Two strictly correlated electrons in a dot of 14 squares

In the continuous plane, the density ρ is constant on unit squares, listed with their lowest corners: A (1,0) 0.1, B (0,1) 0.3, C (1,1) 0.15, D (2,1) 0.1, E (0,2) 0.2, F (1,2) 0.15, G (2,2) 0.1, H (3,2) 0.05, J (0,3) 0.15, K (1,3) 0.3, L (2,3) 0.15, M (3,3) 0.05, P (1,4) 0.1, Q (2,4) 0.1. Pairs at distance d repel with w = 1/d. V is the least mean repulsion of any plan, a joint distribution of the 2 positions with density ρ.

Bounds on V are rounded outwards (lower ones down, upper ones up). Gaps come from the printed numbers.

With ∫rρ = (3, 5.3) and ∫r²ρ ≈ 22.73, the mean d² of a pair is at most about 2(22.73 − 37.09/2) = 8.37, which would need a fixed centre of mass. As w is falling and convex in d², V ≥ 0.345.

A plan on cell centres becomes a continuous one, with the same distances, when all particles slide together across their cells. This one gives V ≤ 0.406:
probability | cells | d² | repulsion, rounded
0.1 | AK | 9 | 0.3333
0.15 | BK | 5 | 0.4472
0.15 | BL | 8 | 0.3536
0.05 | CJ | 5 | 0.4472
0.05 | CK | 4 | 0.5000
0.05 | CP | 9 | 0.3333
0.1 | DJ | 8 | 0.3536
0.1 | EG | 4 | 0.5000
0.05 | EH | 9 | 0.3333
0.05 | EM | 10 | 0.3162
0.05 | FP | 4 | 0.5000
0.1 | FQ | 5 | 0.4472

For a lower bound, take any plan and round each coordinate up or down at random, independently and without bias, to a mesh of spacing h. That adds a variance of h²/6 on average, so if w″ ≤ κ the repulsion rises by at most κh²/6 for each pair and axis, or κh²/3 in all. Lowering 1/d to (3c² − d²)/(2c³) for d < c makes κ = 2/c³. Whatever the plan, each cell's weight goes equally to its corners, giving node occupations m. So for any potential u on the nodes, the rounded plan costs at least the mesh bound, Σmu + min(repulsion − Σu), minimized over all their configurations. For h = 1 and c = 2.7, with an optimal u rounded:
y = 0, x = 1, 2: m = 0.025, 0.025; u = 0.023, 0.013
y = 1, x = 0, 1, 2, 3: m = 0.075, 0.1375, 0.0875, 0.025; u = 0.068, 0.107, 0.09, 0.051
y = 2, x = 0, 1, 2, 3, 4: m = 0.125, 0.2, 0.125, 0.0625, 0.0125; u = 0.143, 0.219, 0.202, 0.098, 0.013
y = 3, x = 0, 1, 2, 3, 4: m = 0.0875, 0.2, 0.175, 0.0875, 0.025; u = 0.16, 0.245, 0.227, 0.115, 0.031
y = 4, x = 0, 1, 2, 3, 4: m = 0.0375, 0.1375, 0.1625, 0.075, 0.0125; u = 0.093, 0.168, 0.151, 0.076, 0
y = 5, x = 1, 2, 3: m = 0.025, 0.05, 0.025; u = 0.056, 0.039, 0
Rounded down, Σmu is 0.2968 and the minimum is 0.0573, with particles at (1, 3) and (4, 3).

Finer meshes, with upper bounds from sliding plans across cells of side h (the best of which stands for V in gap/V), give
h | nodes | c | mesh bound | κh²/3, rounded up | V ≥ | V ≤ | gap/V | time
1 | 24 | 2.7 | 0.354 | 0.034 | 0.320 | 0.406 | 23% | 0.02 s
1/2 | 75 | 2.6 | 0.3663 | 0.0095 | 0.3568 | 0.3829 | 6.9% | 0.03 s
1/3 | 154 | 2.5 | 0.3703 | 0.0048 | 0.3655 | 0.3792 | 3.6% | 0.06 s
1/4 | 261 | 2.5 | 0.3710 | 0.0027 | 0.3683 | 0.3781 | 2.6% | 0.1 s
1/6 | 559 | 2.4 | 0.3733 | 0.0014 | 0.3719 | 0.3771 | 1.4% | 0.6 s
1/8 | 969 | 2.4 | 0.3735 | 0.0008 | 0.3727 | 0.3767 | 1.1% | 2 s

Averages over the finest plan (uncertified):
one electron in | its partner's position | distance
A, around (1.5, 0.5) | (1.4, 3.2) | 2.7
B, around (0.5, 1.5) | (2.0, 3.5) | 2.6
C, around (1.5, 1.5) | (1.3, 4.1) | 2.7
D, around (2.5, 1.5) | (0.7, 3.4) | 2.6
E, around (0.5, 2.5) | (3.0, 3.1) | 2.7
F, around (1.5, 2.5) | (1.8, 3.4) | 2.6
G, around (2.5, 2.5) | (0.2, 2.8) | 2.5
H, around (3.5, 2.5) | (0.7, 2.8) | 2.8
J, around (0.5, 3.5) | (2.3, 1.9) | 2.5
K, around (1.5, 3.5) | (1.2, 1.1) | 2.6
L, around (2.5, 3.5) | (0.4, 1.9) | 2.7
M, around (3.5, 3.5) | (0.8, 2.5) | 2.9
P, around (1.5, 4.5) | (1.5, 1.9) | 2.7
Q, around (2.5, 4.5) | (1.1, 2.1) | 2.8